Certifying the spin gap of an open chain of 12 sites in the attractive Hubbard model

The 12 sites have one orbital each, and the 11 bonds are 1–2–…–12. The Hamiltonian is H = −t Σ hᵢⱼ + U Σ nᵢ↑nᵢ↓, where hᵢⱼ = Σσ (c†ᵢσ cⱼσ + h.c.) hops along a bond. Here t = 1 and U = −4, so energies are in units of t.

For 11 electrons in this finite lattice model, E(S) is the lowest energy with total spin S. Which spin lies lowest, and by how much?

Bounds are rounded outwards (lower ones down, upper ones up). Gaps and percentages come from the rounded numbers.

The one-electron levels are ±1.942, ±1.771, ±1.497, ±1.136, ±0.709 and ±0.241, so 11 free electrons leave an open shell, with one in the orbital at −0.241. Site by site, the frontier orbital is (0.39, 0.09, −0.37, −0.18, 0.32, 0.26, −0.26, −0.32, 0.18, 0.37, −0.09, −0.39) at −0.241. The table has the first four of the six possible spins.

S | multiplets | free electrons | E(S) ≤ (Lanczos vector)
1/2 | 339,768 | −14.35 | −27.670
3/2 | 283,140 | −13.40 | −25.091
5/2 | 94,380 | −11.56 | −21.116
7/2 | 13,728 | −8.92 | −15.814

The trial states suggest Δ = E(3/2) − E(1/2) ≈ 2.579, but a positive lower bound on Δ needs a lower bound on E(3/2) above −27.670. We minimize ⟨H⟩ over moments for which ⟨A†B⟩ is a positive semidefinite matrix, and verify the dual solution in interval arithmetic. The sector enters as ⟨A†Z⟩ = 0 for Z = Σnᵢ − 11 and the total Sᶻ − S and S⁺, which annihilate a multiplet's top state. Moments are averaged over the symmetry (1↔12, 2↔11, 3↔10, 4↔9, 5↔8, 6↔7). Rung 0 draws A and B from 1, cᵢσ, nᵢ, nᵢ↑nᵢ↓, cᵢ↑cᵢ↓ and the spins Sᵢ, and each later rung adds a family, all together with adjoints, spin-rotated images and i ↔ j.

rung | added | moments | seconds | E(1/2) ≥ | E(3/2) ≥ | Δ ≥ | Δ ≤
0 | – | 468 and 468 | 0.2 | −34.352 | −29.402 | −1.732 | 9.261
1 | nᵢ↓cᵢ↑ on the 12 sites | 672 and 672 | 0.4 | −28.917 | −26.409 | 1.261 | 3.826
2 | c†ⱼ↓cᵢ↑cᵢ↓ on the 11 bonds | 1322 and 1322 | 2.5 | −28.676 | −25.949 | 1.721 | 3.585
3 | nᵢcⱼ↑ on the 11 bonds | 2352 and 2352 | 10 | −28.263 | −25.528 | 2.142 | 3.172
4 | c†ᵢσ cⱼσ′ and cᵢσ cⱼσ′ on the 11 bonds | 3312 and 3312 | 29 | −28.251 | −25.521 | 2.149 | 3.160

Rung 1 is the first to prove Δ > 0, and the last bracket is 39% as wide as the expected gap. For the other spins, rung 0 without the condition on S⁺ gives E(S) ≥ −23.556 for all S ≥ 5/2. So the ground state is a doublet, and these bounds put every other spin at least 2.149 higher. The differences of each rung's two lower bounds, 2.508, 2.727, 2.735 and 2.730 from rung 1 on, are only estimates. At rung 2, a rotation-invariant mixture with only ⟨S²⟩ ≥ 15/4 has 685 moments and gives E(3/2) ≥ −29.318, a loss of 3.369. Keeping Sᶻ = 3/2 but dropping the condition on S⁺ gives −25.949, with no loss at these digits.

Some uncertified moments at rung 4, beside the symmetry-averaged trial states', are:

moment | S = 1/2, optimum | S = 1/2, trial | S = 3/2, optimum | S = 3/2, trial
⟨Sᶻ₁⟩ | 0.027 | 0.020 | 0.120 | 0.124
⟨Sᶻ₂⟩ | 0.034 | 0.022 | 0.120 | 0.110
⟨Sᶻ₃⟩ | 0.046 | 0.045 | 0.135 | 0.147
⟨Sᶻ₄⟩ | 0.047 | 0.044 | 0.124 | 0.118
⟨Sᶻ₅⟩ | 0.049 | 0.060 | 0.124 | 0.120
⟨Sᶻ₆⟩ | 0.047 | 0.059 | 0.127 | 0.131
⟨h₁₂⟩ | 1.162 | 1.239 | 1.141 | 1.186
⟨h₂₃⟩ | 0.985 | 0.849 | 1.063 | 1.044
⟨h₃₄⟩ | 1.068 | 1.096 | 1.003 | 0.969
⟨h₄₅⟩ | 1.036 | 1.002 | 1.032 | 1.049
⟨h₅₆⟩ | 1.042 | 1.050 | 1.029 | 1.007
⟨h₆₇⟩ | 1.038 | 1.053 | 1.025 | 1.033
electrons per orbital at −1.136 | 1.726 | 1.736 | 1.662 | 1.808
electrons per orbital at −0.709 | 1.534 | 1.672 | 1.151 | 0.997
electrons per orbital at −0.241 | 0.978 | 0.945 | 0.996 | 0.986
electrons per orbital at 0.241 | 0.403 | 0.283 | 0.804 | 0.951
electrons per orbital at 0.709 | 0.255 | 0.272 | 0.332 | 0.164

For other values of U the first rungs give these lower bounds on Δ.

U | E(1/2) ≤ | E(3/2) ≤ | difference | rung 1 | rung 2 | rung 3
−8 | −45.255 | −39.520 | 5.735 | 3.562 | 4.347 | 5.023
−2 | −20.224 | −18.704 | 1.520 | 0.938 | 1.131 | 1.320
1 | −12.071 | −11.285 | 0.786 | 0.568 | 0.628 | 0.677
2 | −10.224 | −9.563 | 0.661 | 0.027 | 0.172 | 0.307
4 | −7.670 | −7.192 | 0.478 | −0.814 | −0.612 | −0.270
8 | −5.255 | −4.970 | 0.285 | −1.480 | −1.310 | −0.597
16 | −3.677 | −3.527 | 0.150 | −1.729 | −1.636 | −0.490